Four spinless fermions in a tilted box with a barrier, in one dimension

Four spinless fermions (ħ = m = 1) move in the continuum between hard walls at x = ±2, in the potential v(x) = 0.2x + 2χ[0.75, 1.25], where χ is 1 on its interval and 0 elsewhere. They have the softened dipolar repulsion w(r) = 2/(r² + 1)^(3/2). E is the lowest level, and E′ the second level.

Bounds, including those on w, one-particle levels and Onsager's cost, are rounded outwards (lower ones down, upper ones up). Tabulated gaps and the percentage recovered come from the printed numbers.

The lowest one-particle levels are:
orbital | free wavenumber | energy to first order in v | certified at least
1 | (1/4)π | 0.308 + 0.250 | 0.375
2 | (1/2)π | 1.234 + 0.475 | 1.651
3 | (3/4)π | 2.776 + 0.250 | 3.167
4 | π | 4.935 + 0.091 | 5.027
5 | (5/4)π | 7.711 + 0.250 | 7.944
6 | (3/2)π | 11.103 + 0.325 | 11.462
Dropping w gives E ≥ 0.375 + 1.651 + 3.167 + 5.027 = 10.220, and w ≥ w(4) ≥ 0.028 for each of six pairs raises that to 10.388.

Onsager: w is positive definite, so the four particles with countercharges 0.9, 1.1, 1.1 and 0.9 at −1.5, −0.5, 0.5 and 1.5 have energy ≥ 0, self-terms included. In place of their repulsion, v gains 0.9w(|x + 1.5|) + 1.1w(|x + 0.5|) + 1.1w(|x − 0.5|) + 0.9w(|x − 1.5|), at a cost of ½(4 + 0.9² + 1.1² + 1.1² + 0.9²)w(0) + 3.19w(1) + 1.98w(2) + 0.81w(3) ≤ 10.702. The new levels give E ≥ 3.892 + 5.027 + 6.342 + 8.287 − 10.702 = 12.846, recovering 78% of w's effect (about 3.37).

A preliminary trial state gives E ≤ 13.6. Bazley's inequality w ≥ P[P(w + c)⁻¹P]⁻¹P − c holds for any projection P and shift c > 0. If P keeps the orbital products with energy under the cutoff 13.6 + 6c, all others stay at or above 13.6, and a finite matrix gives the bound. Projected singly, the pairs in the orbitals (1,2,3,4), even or odd under exchange, would trade means for harmonic means:
pair | number | ⟨w⟩ | 1/⟨1/(w + 0.5)⟩ − 0.5
(1,2) odd | 1 | 0.914 − 0.364 ≈ 0.550 | 0.433
(1,3) odd | 1 | 0.726 − 0.164 ≈ 0.562 | 0.432
(1,4) odd | 1 | 0.836 − 0.122 ≈ 0.714 | 0.542
(2,3) odd | 1 | 0.799 − 0.299 ≈ 0.500 | 0.327
(2,4) odd | 1 | 0.818 − 0.193 ≈ 0.625 | 0.444
(3,4) odd | 1 | 0.799 − 0.303 ≈ 0.496 | 0.303
First order is about 10.220 + 0.550 + 0.562 + 0.714 + 0.500 + 0.625 + 0.496 ≈ 13.667. The cutoff 16.6 keeps four states and gives 13.394. The best trial state's main configurations in the first eight orbitals have these uncertified weights.
orbitals | energy | in that matrix's lowest state | in the best trial state
(1,2,3,4) | 0.375 + 1.651 + 3.167 + 5.027 = 10.220 | 0.9920 | 0.9875
(1,2,4,5) | 0.375 + 1.651 + 5.027 + 7.944 = 14.997 | 0.0074 | 0.0093
(1,2,3,6) | 0.375 + 1.651 + 3.167 + 11.462 = 16.655 | left out | 0.0017
(1,3,4,5) | 0.375 + 3.167 + 5.027 + 7.944 = 16.513 | 0.0004 | 0.0005
(1,3,4,6) | 0.375 + 3.167 + 5.027 + 11.462 = 20.031 | left out | 0.0003
all others | – | 0.0002 | 0.0007

Rayleigh–Ritz gives upper bounds, and gaps are relative to w's effect, 3.37.
c | cutoff | states | lower | upper | gap | time
0.5 | 16.6 | 4 | 13.39 | 13.62 | 6.8% | 40 ms
1.5 | 22.6 | 12 | 13.564 | 13.597 | 0.98% | 40 ms
3 | 31.6 | 34 | 13.5885 | 13.5924 | 0.12% | 40 ms
5 | 43.6 | 83 | 13.59135 | 13.59179 | 0.013% | 40 ms
10 | 73.6 | 326 | 13.59159 | 13.59174 | 0.0045% | 90 ms
20 | 133.6 | 1356 | 13.59160 | 13.59174 | 0.0042% | 1.1 s
At the fixed cutoff 73.6, c = 0.5 gives 13.59155, c = 5 gives 13.59159, c = 10 gives 13.59159 and c = 11 gives only the omitted states' 73.6 − 6 × 11 = 7.6. Altogether 13.59160 ≤ E ≤ 13.59174. Even without w, the enclosures of the orbital energies would leave a gap of 0.00014.

The same method encloses the other states.
state | bound without w | main orbitals and weight | lower | upper | minus E
second level | 13.137 | (1,2,3,5), 97% | 16.79755 | 16.79770 | [3.20581, 3.20610]
third level | 14.997 | (1,2,4,5), 94% | 18.90444 | 18.90458 | [5.31270, 5.31298]

Other repulsions give:
w | E | E′ − E
0.2/(r² + 1)^(3/2) | [10.56625, 10.56639] | [2.94947, 2.94977]
0.5/(r² + 1)^(3/2) | [11.07875, 11.07890] | [2.99637, 2.99667]
1/(r² + 1)^(3/2) | [11.92522, 11.92537] | [3.07058, 3.07089]
3/(r² + 1)^(3/2) | [15.22623, 15.22639] | [3.32630, 3.32663]